Lattice gas on the rock-salt lattice, with V₁, V₂, V₃, ε_A and ε_B

The infinite rock-salt lattice consists of the integer points (x, y, z), of type A where x + y + z is even and B where it is odd, with metric R² = x² + y² + z². Each site has an occupation n = 0 or 1, and H = Σ V nᵢnⱼ, counting each pair once, with couplings labelled by symmetry class. A particle also costs ε_A on type A and ε_B on type B.

class | R² | example | pairs per site
1 | 1 | (0,0,0) to (1,0,0), A–B | 3
2 | 2 | (0,0,0) to (1,1,0), A–A | 3
3 | 3 | (0,0,0) to (1,1,1), A–B | 4

Bound the least energy per site E₀ at each density θ from 0 to 1, for (V₁, V₂, V₃, ε_A, ε_B) = (6, 2, 1, 4, 0), (8, 4, 1, 0, 8) and (10, 1, 4, 0, 10).

With spatial averages θ = ⟨n⟩ and P = ⟨nᵢnⱼ⟩, the energy per site is E = 3V₁P₁ + 3V₂P₂ + 4V₃P₃ + (1/2)ε_A θ_A + (1/2)ε_B θ_B. An inequality that holds in every state of a small cluster can be averaged over all the cluster's symmetry images. That makes it a linear constraint on these moments in any configuration, periodic or not. Below, a, b, c, … are the values on a cluster's sites, in order, and brackets give the classes of their pairs. Coexisting domains of two structures attain the chord between their points (θ, E). Kanamori's method proves a chord to be E₀ by writing E minus the chord as a sum of nonnegative terms. Overall θ = (θ_A + θ_B)/2.

For (6, 2, 1, 4, 0), E = 2θ_A + 18P₁ + 6P₂ + 4P₃. A search of periodic cells suggests these structures, with moments (θ_A, θ_B, P₁, P₂, P₃):
I: the empty lattice; (0, 0, 0, 0, 0); θ = 0, E = 0
II: vacancies on type A and particles on type B; (0, 1, 0, 0, 0); θ = 1/2, E = 0
III: vacancies only at (0,0,0), (1,1,0), (1,0,1), with periods (2,0,0), (0,2,0), (0,0,2) (8-site cell, space group Pm-3m); (1/4, 1, 1/4, 0, 1/4); θ = 5/8, E = 6
IV: vacancies only at (0,0,0), with periods (1,0,1), (1,0,−1), (0,2,0) (4-site cell, space group P4/mmm); (1/2, 1, 1/2, 1/6, 1/2); θ = 3/4, E = 13
V: vacancies only at (0,0,0), with periods (2,0,0), (0,2,0), (0,0,2) (8-site cell, space group Pm-3m); (3/4, 1, 3/4, 1/2, 3/4); θ = 7/8, E = 21
VI: the full lattice; (1, 1, 1, 1, 1); θ = 1, E = 30

Chord I–II is exact, as E = 2θ_A + 18P₁ + 6P₂ + 4P₃ ≥ 0.
On the pair a (0,0,0), b (1,1,1) [types AB; in class 3], L₁ = ⟨(1−a)(1−b)⟩ = 1 − θ_A − θ_B + P₃ ≥ 0.
On (0,0,0), (1,0,0) [types AB; in class 1], L₂ = ⟨(1−a)(1−b)⟩ = 1 − θ_A − θ_B + P₁ ≥ 0.
Chord II–III is exact, as E − (48θ − 24) = 4L₁ + 18L₂ + 2(1 − θ_B) + 6P₂ ≥ 0.
On the regular tetrahedron a (0,0,0), b (1,1,0), c (1,0,1), d (0,1,1) [types AAAA; all pairs in class 2], the integer N = a+b+c+d has ⟨N⟩ = 4θ_A and ⟨N²⟩ = 4θ_A + 12P₂, so (N−1)(N−2) ≥ 0 gives L₃ = 1 − 4θ_A + 6P₂ ≥ 0.
Chord III–IV is exact, as E − (56θ − 29) = 4L₁ + 18L₂ + L₃ + 6(1 − θ_B) ≥ 0.
On the sites of L₃, N = a+b+c+d has ⟨N⟩ = 4θ_A and ⟨N²⟩ = 4θ_A + 12P₂, so (N−2)(N−3) ≥ 0 gives L₄ = 3 − 8θ_A + 6P₂ ≥ 0.
Chord IV–V is exact, as E − (64θ − 35) = 4L₁ + 18L₂ + L₄ + 10(1 − θ_B) ≥ 0.
On (0,0,0), (1,1,0) [types AA; in class 2], L₅ = ⟨(1−a)(1−b)⟩ = 1 − 2θ_A + P₂ ≥ 0.
Chord V–VI is exact, as E − (72θ − 42) = 4L₁ + 18L₂ + 6L₅ + 14(1 − θ_B) ≥ 0.

So at chemical potential μ the ground state has θ = 1/2 for 0 < μ < 48, θ = 5/8 for 48 < μ < 56, θ = 3/4 for 56 < μ < 64 and θ = 7/8 for 64 < μ < 72. A linear program at fixed θ also bounds E₀, starting from the range that the one-site moments leave each term alone (Fréchet's inequalities). The table gives its bound at the θ of II, III, IV and V as larger clusters are admitted, and the worst gap there, relative to the 8 by which II beats a random arrangement with the same θ, which has E = 8.

θ | 1/2 | 5/8 | 3/4 | 7/8 | gap
each term alone (Fréchet) | 0 | 6 | 12 | 21 | 13%
plus L on ≤ 4 sites | 0 | 6 | 13 | 21 | 0

For (8, 4, 1, 0, 8), E = 4θ_B + 24P₁ + 12P₂ + 4P₃. The candidates are:
I: θ = 0, E = 0
VII: particles only at (0,0,0), with periods (2,0,0), (0,2,0), (0,0,2) (8-site cell, space group Pm-3m); (1/4, 0, 0, 0, 0); θ = 1/8, E = 0
II: θ = 1/2, E = 4
III: θ = 5/8, E = 11
IV: θ = 3/4, E = 20
V: θ = 7/8, E = 31
VI: θ = 1, E = 44

Chord I–VII is exact, as E = 4θ_B + 24P₁ + 12P₂ + 4P₃ ≥ 0.
On a (0,0,0), b (1,0,0), c (1,1,0), d (1,0,1), e (0,1,1) [types ABAAA; ab, bc, bd in class 1; ac, ad, ae, cd, ce, de in 2; be in 3], N = a+b+c+d+e has ⟨N⟩ = 4θ_A + θ_B and ⟨N²⟩ = 4θ_A + θ_B + 6P₁ + 12P₂ + 2P₃, so (N−1)(N−2) ≥ 0 gives L₆ = 1 − 4θ_A − θ_B + 3P₁ + 6P₂ + P₃ ≥ 0.
Chord VII–II is exact, as E − ((32/3)θ − 4/3) = (4/3)L₆ + 20P₁ + 4P₂ + (8/3)P₃ ≥ 0.
Chord II–III is exact, as E − (56θ − 24) = (8/3)L₁ + 20L₂ + (4/3)L₆ + 4P₂ ≥ 0.
Chord III–IV is exact, as E − (72θ − 34) = 4L₁ + 24L₂ + 2L₃ + 4(1 − θ_B) ≥ 0.
Chord IV–V is exact, as E − (88θ − 46) = 4L₁ + 24L₂ + 2L₄ + 12(1 − θ_B) ≥ 0.
Chord V–VI is exact, as E − (104θ − 60) = 4L₁ + 24L₂ + 12L₅ + 20(1 − θ_B) ≥ 0.
So θ = 1/8 for 0 < μ < 32/3, θ = 1/2 for 32/3 < μ < 56, θ = 5/8 for 56 < μ < 72, θ = 3/4 for 72 < μ < 88 and θ = 7/8 for 88 < μ < 104. At θ = 1/2 the linear program's bound, with Fréchet's inequalities always kept, drops from 4 to 3 without L₆. No other single L matters there.

For (10, 1, 4, 0, 10), E = 5θ_B + 30P₁ + 3P₂ + 16P₃. The candidates are:
I: θ = 0, E = 0
VII: θ = 1/8, E = 0
VIII: particles only at (0,0,0), with periods (1,0,1), (1,0,−1), (0,2,0) (4-site cell, space group P4/mmm); (1/2, 0, 0, 1/6, 0); θ = 1/4, E = 1/2
IX: particles only at (0,0,0), (1,1,0), (1,0,1), with periods (2,0,0), (0,2,0), (0,0,2) (8-site cell, space group Pm-3m); (3/4, 0, 0, 1/2, 0); θ = 3/8, E = 3/2
X: particles on type A and vacancies on type B; (1, 0, 0, 1, 0); θ = 1/2, E = 3
V: θ = 7/8, E = 41
VI: θ = 1, E = 54

Chord I–VII is exact, as E = 5θ_B + 30P₁ + 3P₂ + 16P₃ ≥ 0.
Chord VII–VIII is exact, as E − (4θ − 1/2) = (1/2)L₃ + 3θ_B + 30P₁ + 16P₃ ≥ 0.
Chord VIII–IX is exact, as E − (8θ − 3/2) = (1/2)L₄ + θ_B + 30P₁ + 16P₃ ≥ 0.
On the sites of L₆, N = a+b+c+d+e has ⟨N⟩ = 4θ_A + θ_B and ⟨N²⟩ = 4θ_A + θ_B + 6P₁ + 12P₂ + 2P₃, so (N−3)(N−4) ≥ 0 gives L₇ = 6 − 12θ_A − 3θ_B + 3P₁ + 6P₂ + P₃ ≥ 0.
Chord IX–X is exact, as E − (12θ − 3) = (1/2)L₇ + (1/2)θ_B + (57/2)P₁ + (31/2)P₃ ≥ 0.
Chord X–V is exact, as E − ((304/3)θ − 143/3) = (47/3)L₁ + 29L₂ + L₅ + (1/3)L₇ ≥ 0.
Chord V–VI is exact, as E − (104θ − 50) = 16L₁ + 30L₂ + 3L₅ + (1 − θ_B) ≥ 0.
So θ = 1/8 for 0 < μ < 4, θ = 1/4 for 4 < μ < 8, θ = 3/8 for 8 < μ < 12, θ = 1/2 for 12 < μ < 304/3 and θ = 7/8 for 304/3 < μ < 104. At θ = 1/2 the linear program's bound drops from 3 to 11/4 without L₇. No other single L matters there.

The searches whose results were kept took 0.6 s.